The second electron miniband of a GaAs/AlGaAs superlattice with ten layers in 55.2 nm

At zero in-plane momentum, an electron's envelope u(z) has H = −(d/dz) p (d/dz) + V, with p = (38.1/m) meV nm² for a relative mass m. These model layers repeat without end:

layer | material | d (nm) | V (meV) | m
1 | Al0.2Ga0.8As | 3 | 165 | 0.084
2 | GaAs | 7 | 0 | 0.067
3 | Al0.2Ga0.8As | 3.5 | 165 | 0.084
4 | GaAs | 8 | 0 | 0.067
5 | Al0.2Ga0.8As | 3 | 165 | 0.084
6 | GaAs | 10 | 0 | 0.067
7 | Al0.2Ga0.8As | 2.5 | 165 | 0.084
8 | GaAs | 7 | 0 | 0.067
9 | Al0.2Ga0.8As | 1.2 | 165 | 0.084
10 | GaAs | 10 | 0 | 0.067

Enclose miniband 2 for all Bloch vectors, in meV.

All bounds are rounded outwards (lower ones down, upper ones up). Widths, gaps and percentages come from the printed bounds.

A free (Neumann) cut lets u jump, so it can only lower the levels. A hard (Dirichlet) one forces u = 0, and can only raise them. Neither leaves any dependence on the Bloch vector. Cutting all ten interfaces leaves boxes with levels V + p(jπ/d)², from j = 0 if free and j = 1 if hard. Here p ≈ 453.6, 568.7, 453.6, 568.7, 453.6, 568.7, 453.6, 568.7, 453.6, 568.7 and pπ²/d² ≈ 497, 115, 365, 87.7, 497, 56.1, 716, 115, 3109, 56.1. Rounded outwards, the free levels start 0, 0, 0 and the hard ones 57, 57, 88.

Cutting through the middles of layers 1, 3, 5, 7 and 9 leaves five wells.

between layers | lowest free levels ≥ | lowest hard levels ≤
1 and 3 | 35.39 | 54.96
3 and 5 | 30.41 | 45.48
5 and 7 | 21.69, 88.43 | 34.22, 137.50
7 and 9 | 25.60 | 68.79
9 and 1 | 17.69, 83.09 | 37.67, 151.16

Sorted, these put miniband 2 in [21.69, 37.67] and miniband 3 above 25.60, which doesn't separate them.

Each level is certified by a count. A layer's solution with end values u and w gives ⟨H − E⟩ = a(u² + w²) − 2buw, where q = √(|E − V|/p), a = pq cot qd and b = pq/sin qd (hyperbolic if E < V). Adding these forms gives an exact Schur complement, a cyclic matrix in which neighbouring interfaces couple by −b (the last by +b if u is antiperiodic). So the levels below E number Σ ⌊qd/π⌋, over layers with E > V, plus that matrix's negative pivots (Wittrick–Williams).

By Floquet theory the bottom of miniband 2 is the second antiperiodic level. At E = 26.18, with p and q unrounded in the later columns:

layer | E − V | q | qd | a | b
1 | −138.82 | 0.5532 | 1.660 | 269.764 | 99.036
2 | 26.18 | 0.2146 | 1.502 | 8.413 | 122.304
3 | −138.82 | 0.5532 | 1.936 | 261.591 | 73.924
4 | 26.18 | 0.2146 | 1.717 | −17.908 | 123.321
5 | −138.82 | 0.5532 | 1.660 | 269.764 | 99.036
6 | 26.18 | 0.2146 | 2.146 | −79.046 | 145.381
7 | −138.82 | 0.5532 | 1.383 | 284.616 | 134.319
8 | 26.18 | 0.2146 | 1.502 | 8.413 | 122.304
9 | −138.82 | 0.5532 | 0.664 | 431.938 | 351.576
10 | 26.18 | 0.2146 | 2.146 | −79.046 | 145.381

From the interface before layer 1, the diagonal is 190.718, 278.177, 270.004, 243.683, 251.856, 190.718, 205.570, 293.029, 440.351, 352.892 and the corner entry 145.381. These rounded entries have pivots 191, 227, 204, 217, 182, 137, 51.0, −60.6, 687, 2.2, of the same signs as the exact ones, so the count is 0 + 1 = 1 and the bottom is above 26.18.

The top of miniband 2 is the second periodic level. At E = 26.39:

layer | E − V | q | qd | a | b
1 | −138.61 | 0.5528 | 1.658 | 269.609 | 99.094
2 | 26.39 | 0.2154 | 1.508 | 7.707 | 122.745
3 | −138.61 | 0.5528 | 1.935 | 261.425 | 73.981
4 | 26.39 | 0.2154 | 1.723 | −18.840 | 123.943
5 | −138.61 | 0.5528 | 1.658 | 269.609 | 99.094
6 | 26.39 | 0.2154 | 2.154 | −80.865 | 146.785
7 | −138.61 | 0.5528 | 1.382 | 284.476 | 134.377
8 | 26.39 | 0.2154 | 1.508 | 7.707 | 122.745
9 | −138.61 | 0.5528 | 0.663 | 431.859 | 351.614
10 | 26.39 | 0.2154 | 2.154 | −80.865 | 146.785

From the interface before layer 1, the diagonal is 188.744, 277.316, 269.132, 242.585, 250.769, 188.744, 203.611, 292.183, 439.566, 350.994 and the corner entry −146.785. These rounded entries have pivots 189, 225, 202, 216, 179, 134, 42.9, −129, 556, −1.0, of the same signs as the exact ones, so the count is 0 + 2 = 2 and the top is below 26.39.

Bisecting on the same count gives the levels for each choice of cut:

cut at | bottom ≥ | top ≤ | excess over the last row's width | time
every interface | 0 | 57 | 2.9×10⁴% | –
every barrier | 21.69 | 37.67 | 8012% | 0.5 s
middle of layer 1 only | 26.042 | 26.915 | 343% | 0.2 s on average
middle of layer 2 only | 26.177 | 26.407 | 17% | –
middle of layer 3 only | 26.104 | 26.454 | 78% | –
middle of layer 4 only | 25.71 | 27.02 | 565% | –
middle of layer 5 only | 24.94 | 29.34 | 2134% | –
middle of layer 6 only | 25.72 | 35.34 | 4783% | –
middle of layer 7 only | 23.31 | 29.25 | 2915% | –
middle of layer 8 only | 24.67 | 26.41 | 783% | –
middle of layer 9 only | 24.13 | 32.19 | 3991% | –
middle of layer 10 only | 26.04 | 35.86 | 4885% | –
no cut | 26.188 | 26.385 | – | 92 ms

The free cut in layer 7 loses about 2.9 at the bottom. Adding γu² just after it and subtracting γu² just before it changes nothing in the uncut crystal, but makes the bound 25.238 at γ = −98, 26.169 at γ = −200 and 23.814 at γ = −390 meV nm. These γ are chosen from the uncut crystal's edge state, as about half, once and twice its p(du/dz)/u ≈ −196 there.

With no cut, the bottom is also at most 26.189 and the top at least 26.384, so the width lies in [0.195, 0.197]. Miniband 1 ends in [21.747, 21.748], so the gap below lies in [4.440, 4.442]. Miniband 3 starts in [35.984, 35.985], so the gap above lies in [9.599, 9.601].